Seven quantum particles joined as a network of 10 bonds: bounds from springs

Seven distinguishable particles of mass 1 move in the three-dimensional continuum at zero total momentum. They are bonded along 12, 16, 17, 23, 25, 34, 36, 45, 56, 67, and H = Σpᵢ²/2mᵢ + Σ_bonds v(r), with ħ = 1. Bound the ground-state energy E for v = ln r and v = r⁶.

Bounds are rounded outwards (lower ones down, upper ones up), and the constants in their formulas in the safe direction. Percentages come from the printed numbers.

If the kinetic energy is at least Σap², with each p conjugate to its bond, then E is at least the sum of the lowest levels e(a) of ap² + v. The naive split divides each particle's 1/2m equally among its bonds. Any springs kr²/2 on the bonds give a split that wastes nothing: if their ground state has ⟨r²⟩ = (3/2)D on a bond, then a = kD²/2 and p = Σₗ⟨rₗ·r⟩pₗ/⟨r²⟩ (optimized Hall–Post). In the tables D, a and e are rounded down in turn, and sums count each bond of a row. For k = 1 the normal modes' z = ω² solve (z − 3)(z − 4)(z⁴ − 13z³ + 57z² − 99z + 56) = 0, and are 1.12, 2.37, 3, 3.57, 4, 5.95, so Σω = ΣD ≈ 10.7.
bonds | naive a | D | a
12 | 1/6 + 1/6 = 1/3 | 1.07730 | 0.58028
16 | 1/6 + 1/8 = 7/24 | 0.98202 | 0.48218
17 | 1/6 + 1/4 = 5/12 | 1.10254 | 0.60779
23, 25 | 1/6 + 1/6 = 1/3 | 1.05121 | 0.55252
34, 45 | 1/6 + 1/4 = 5/12 | 1.13041 | 0.63891
36, 56 | 1/6 + 1/8 = 7/24 | 1.02597 | 0.52630
67 | 1/8 + 1/4 = 3/8 | 1.07730 | 0.58028

For v = ln r, scaling gives e(a) ≥ 1.04433 + (ln a)/2. The best springs obey k ∝ 1/D, solved by iteration (0.06 s) and rounded.
bond | naive e | e at k = 1 | tuned k | D | a | e
12 | 0.4950 | 0.77220 | 0.89 | 1.13135 | 0.56957 | 0.76289
16 | 0.4282 | 0.67961 | 1 | 1.00902 | 0.50906 | 0.70673
17 | 0.6065 | 0.79536 | 0.86 | 1.17247 | 0.59111 | 0.78145
23 (×2) | 0.4950 | 0.74769 | 0.91 | 1.10490 | 0.55546 | 0.75035
34 (×2) | 0.6065 | 0.82033 | 0.82 | 1.23322 | 0.62354 | 0.80815
36 (×2) | 0.4282 | 0.72338 | 0.95 | 1.06461 | 0.53836 | 0.73471
67 | 0.5539 | 0.77220 | 0.89 | 1.13633 | 0.57460 | 0.76728
Summing over bonds gives E ≥ 5.1430 (naive), 7.60217 (k = 1) and 7.60477 (tuned k). Parabolas α + 0.436 kr²/2 that touch v lie above it, so envelope theory gives Σα + (3/2)Σω ≤ −0.3134 + 15.1378 × √0.436, and E ≤ 9.6822. A Gaussian with variances sD has ⟨H⟩ ≤ 3.7845/s + 5 ln s + 4.2299, so E ≤ 7.8373 at s = 0.757. Write it as exp(−ρ²/4s). Any function of this hyperradius ρ sees at most −0.84100∇² + 10 ln ρ − 9.9390 in 18 dimensions, the operator that reproduces those terms, so E ≤ 7.7913.
Thus 7.60477 ≤ E ≤ 7.7913. Relative to ⟨T⟩ = 5, the three splits fall short by 53%, 3.8% and 3.7%, and the envelope misses by 38%. Tuning the springs closes 1% of the gap left at k = 1.

For v = r⁶, scaling gives e(a) ≥ 4.33859 a^(3/4). The best springs obey k ∝ D², solved by iteration (0.07 s) and rounded.
bond | naive e | e at k = 1 | tuned k | D | a | e
12 | 1.903 | 2.8845 | 0.95 | 1.11694 | 0.59258 | 2.9302
16 | 1.721 | 2.5104 | 0.83 | 1.04260 | 0.45111 | 2.3881
17 | 2.250 | 2.9865 | 0.98 | 1.12920 | 0.62479 | 3.0489
23 (×2) | 1.903 | 2.7804 | 0.92 | 1.09262 | 0.54915 | 2.7676
34 (×2) | 2.250 | 3.1004 | 1 | 1.14122 | 0.65119 | 3.1450
36 (×2) | 1.721 | 2.6808 | 0.89 | 1.07771 | 0.51684 | 2.6446
67 | 2.079 | 2.8845 | 0.95 | 1.11246 | 0.58784 | 2.9126
Summing over bonds gives E ≥ 19.701 (naive), 28.3891 (k = 1) and 28.3942 (tuned k). Parabolas α + 4.2 kr²/2 that touch v lie below it, so envelope theory gives Σα + (3/2)Σω ≥ −10.569 + 15.451 × √4.2, and E ≥ 21.096. A Gaussian with variances sD has ⟨H⟩ ≤ 3.8630/s + 1410.0 s³, so E ≤ 29.630 at s = 0.174. Functions of its hyperradius see at most −0.85845∇² + 0.17804 ρ⁶ in 18 dimensions, so E ≤ 29.272.
Thus 28.3942 ≤ E ≤ 29.272. Relative to the best upper bound, the three splits fall short by 33%, 3.0% and 3.0%, and the envelope misses by 28%. Tuning the springs closes under 1% of the gap left at k = 1.